Moment hierarchy for the spin-1/2 Heisenberg model on the line graph of the hyperkagome lattice, J = (1, 0.5, 1)

Spins 1/2 sit on the infinite line graph of the hyperkagome lattice (a site on each of its bonds, with two sites joined if those bonds meet). Its 3D cell has twelve sites (A1 to A12), and A7(0,0,−1) is A7 shifted by (0,0,−1) cells. Each cell's 36 bonds form three symmetry classes:
class 1, J₁ = 1: A1–A2, A1–A4, A2–A4, A3–A6, A3–A8, A5–A9, A5–A11, A6–A8, A7–A10, A7–A12, A9–A11, A10–A12 (making triangles)
class 2, J₂ = 0.5: A1–A3, A1–A7(0,0,−1), A2–A8, A2–A11, A3–A7, A4–A5, A4–A12(0,0,−1), A5–A12(0,−1,−1), A6–A9(−1,0,0), A6–A10, A8–A11(−1,0,0), A9–A10(0,−1,−1) (making chains)
class 3, J₃ = 1: A1–A8, A1–A12(0,0,−1), A2–A3, A2–A5, A3–A10, A4–A7(0,0,−1), A4–A11, A5–A10(0,−1,−1), A6–A7, A6–A11(−1,0,0), A8–A9(−1,0,0), A9–A12(0,−1,−1) (making chains)
H = Σ J Sᵢ·Sⱼ counts each bond once, with ħ = 1. Bound the ground-state energy per site, e.

Bounds and proved ranges are rounded outwards (lower ends down, upper ends up), and a tiny safety margin can shift even round values. Gaps and percentages come from the printed numbers.

Let c₁, c₂, c₃ be the means of ⟨S·S⟩ over each class. Then e = c₁ + 0.5 c₂ + c₃. Squares give a first bound. Their four-spin terms cancel by S×S = iS, and an unbonded pair is given its extreme S·S.
Let S be A1's spin, and L₁ the sum over A2, A4, L₂ the sum over A3, A7(0,0,−1) and L₃ the sum over A8, A12(0,0,−1). For U = −2.43 S − 0.43 L₁ − 0.13 L₂ − 0.5 L₃ + iS×(0.86 L₁ + 0.25 L₂ + L₃) and V = 1.21 + S·(0.86 L₁ + 0.25 L₂ + L₃),
  0 ≤ U†·U + V² = 5.892775 + 6.8714 S·L₁ + 2.3243 S·L₂ + 7.71 S·L₃ + 0.7396 L₁² + 0.4343 L₁·L₂ + 1.72 L₁·L₃ + 0.063775 L₂² + 0.505 L₂·L₃ + L₃².
On average S·L₁ = 2c₁, S·L₂ = 2c₂, S·L₃ = 2c₃, L₁² = 1.5 + 2c₁, L₁·L₂ ≤ 0.5 + 2c₃, L₁·L₃ ≤ 0.5 + 2c₂, L₂² ≤ 2, L₂·L₃ ≤ 0.5 + 2c₁ and L₃² ≤ 2, so 16.232 c₁ + 8.0886 c₂ + 16.2886 c₃ ≥ −10.459375.
Multiplying by 0.06161 gives e ≥ −0.64441 + R, with the remainder R = −0.00006 c₁ + 0.00167 c₂ − 0.00355 c₃ (rounded away from zero). Since c₁ ≤ 1/4, c₂ ≥ −3/4 and c₃ ≤ 1/4, R ≥ −0.00216. So e ≥ −0.6466.

Any state bounds e from above. These repeat a unit along the given cell vectors, perhaps with commuting or disjoint gates on top, so that interval arithmetic can evaluate them on the infinite lattice.
optimized unit | repeated by | e ≤
24 unentangled spins | (1,1,0) (1,0,1) (0,1,1) | −0.3125 + 10⁻⁶
24 spins with 72 commuting gates exp(−iθSᶻSᶻ), one a bond, in local axes | (1,1,0) (1,0,1) (0,1,1) | −0.4628
one 16-site and one 8-site cluster | (1,1,0) (1,0,1) (0,1,1) | −0.4515
one 16-site and one 8-site cluster joined by three 4-site, two 3-site and one 2-site gate | (1,1,0) (1,0,1) (0,1,1) | −0.4899

The matrix ⟨P†Q⟩ over any list of operators is positive semidefinite in every state. A ground state averaged over symmetries keeps its energy, so entries can be equated under translations and 24 point operations, and many vanish or coincide by spin symmetries and time reversal. Optimizing over the remaining entries, or moments, is a semidefinite program, whose dual certificate is verified in interval arithmetic. The list is centred on A1, with 1 included, and reach is the sum of an operator's sites' distances from the centre, in bonds. For example, with A1, A2, A3 as sites 0 to 2, the matrix's real part, summed over components, includes
P \ Q | S₀ | S₁ | S₂ | iS₀×S₁ | iS₀×S₂
S₀ | 3/4 | c₁ | c₂ | −c₁ | −c₂
S₁ | c₁ | 3/4 | c₃ | c₁ | 0
S₂ | c₂ | c₃ | 3/4 | 0 | c₂
iS₀×S₁ | −c₁ | c₁ | 0 | 3/8 − (1/2)c₁ | (1/2)c₃
iS₀×S₂ | −c₂ | 0 | c₂ | (1/2)c₃ | 3/8 − (1/2)c₂

rung | operators added (how many) | moments | e ≥ | relative gap to −0.4899 | uncertified c₁, c₂, c₃ | seconds
1 | Sᵢ to reach 1 (7) | 7 | −0.9376 | 91% | −0.38, 0.38, −0.75 | <0.1
2 | Sᵢ to reach 3 (44) | 97 | −0.9376 | 91% | −0.38, 0.38, −0.75 | <0.1
3 | Sᵢ·Sⱼ on bonds to reach 4 (42) | 235 | −0.6759 | 38% | −0.25, 0.12, −0.49 | <0.1
4 | Sᵢ×Sⱼ on bonds to reach 4 (42) | 502 | −0.5621 | 15% | −0.20, 0.09, −0.40 | 0.2
5 | rank-2 SᵢSⱼ on bonds to reach 4 (42) | 502 | −0.5621 | 15% | −0.20, 0.09, −0.40 | 0.2
6 | products of spins two steps apart to reach 2 (60) | 909 | −0.5573 | 14% | −0.20, 0.09, −0.40 | 0.7
7 | three-spin products to reach 2 (60) | 1210 | −0.5490 | 12% | −0.19, 0.08, −0.40 | 1
8 | Sᵢ·Sⱼ on bonds to reach 6 (102); Sᵢ×Sⱼ on bonds to reach 6 (102); rank-2 SᵢSⱼ on bonds to reach 6 (102); three-spin products to reach 3 (148) | 3854 | −0.5375 | 9.7% | −0.18, 0.08, −0.40 | 26
Rank 2 is the symmetric traceless part of the tensor product, and pairs two steps apart get all three products. Three-spin products live on connected triples, as Sᵢ(Sⱼ·Sₖ) and Sᵢ·(Sⱼ×Sₖ). The levels of a bond require −c₂ ≥ −0.25, but rungs 1 and 2 have −0.38 and −0.38. Rung 3 has −0.12.

Starting from rung 7's −0.5490, each group of operators is either dropped or extended by one shell, and the extensions' gains were used to choose rung 8:
operators | e ≥ if dropped | next reach (how many) | moments | e ≥ if extended
Sᵢ | −0.5601 | 4 (94) | 2172 | −0.5482
Sᵢ·Sⱼ on bonds | −0.5493 | 5 (72) | 1528 | −0.5461
Sᵢ×Sⱼ on bonds | −0.5591 | 5 (72) | 1846 | −0.5432
rank-2 SᵢSⱼ on bonds | −0.5490 | 5 (72) | 2164 | −0.5490
products of spins two steps apart | −0.5526 | 3 (138) | 1978 | −0.5476
three-spin products | −0.5573 | 3 (148) | 1844 | −0.5409
Dropping Sᵢ costs most, 0.0111 or 19% of that rung's gap. Of the extensions that were run, that of three-spin products gains most, 0.0081 or 14% of that rung's gap. Adding Sᵢ·Sⱼ on bonds gained 0.2617 at first, but only 0.0003 of that is lost by dropping them now.

Rung 8 raises the −0.6466 worked out above to −0.5375, with a separate certificate that isn't printed. So −0.5375 ≤ e ≤ −0.4899, which is 0.1774 to 0.2250 below the unentangled state's −0.3125. Diagonalizing 12 sites with periods (1,0,0) (0,1,0) (0,0,1) gives an uncertified −0.5316. Minimizing and maximizing a mean under rung 7 and e ≤ −0.4899 bounds it too.
symmetry-averaged mean | rung 8, uncertified | best trial state | proved range
c₁ | −0.182 | −0.157 | −0.250 to −0.018
c₂ | 0.083 | 0.091 | −0.112 to 0.167
c₃ | −0.397 | −0.379 | −0.467 to −0.217
S·S on A1–A5 (2 steps) | 0.097 | not run | −0.046 to 0.144
S·S on A1–A9(−1,0,0) (2 steps) | 0.175 | not run | −0.101 to 0.248
S·S on A1–A9 (3 steps) | −0.141 | not run | ≥ −0.410
S·S on A1–A5(−1,0,0) (3 steps) | −0.079 | not run | not run
S·S on A1–A3(1,0,0) (4 steps) | −0.048 | not run | not run

At other values of J₂, rung 7 and a state with commuting gates, its repeating unit and angles chosen afresh for each row, give these bounds, beside the rung's uncertified means:
J₂ | e ≥ | e ≤ | relative gap | c₁ | c₂ | c₃ | S·S on A1–A5
−0.1 | −0.6124 | −0.5262 | 16% | −0.19 | 0.12 | −0.41 | 0.09
0.1 | −0.5887 | −0.5043 | 17% | −0.19 | 0.11 | −0.41 | 0.09
0.3 | −0.5672 | −0.4831 | 17% | −0.19 | 0.10 | −0.41 | 0.09
0.7 | −0.5361 | −0.4435 | 21% | −0.18 | 0.04 | −0.39 | 0.09
0.9 | −0.5355 | −0.4316 | 24% | −0.14 | −0.06 | −0.34 | 0.08
1.3 | −0.6552 | −0.5412 | 21% | −0.06 | −0.41 | −0.07 | 0.04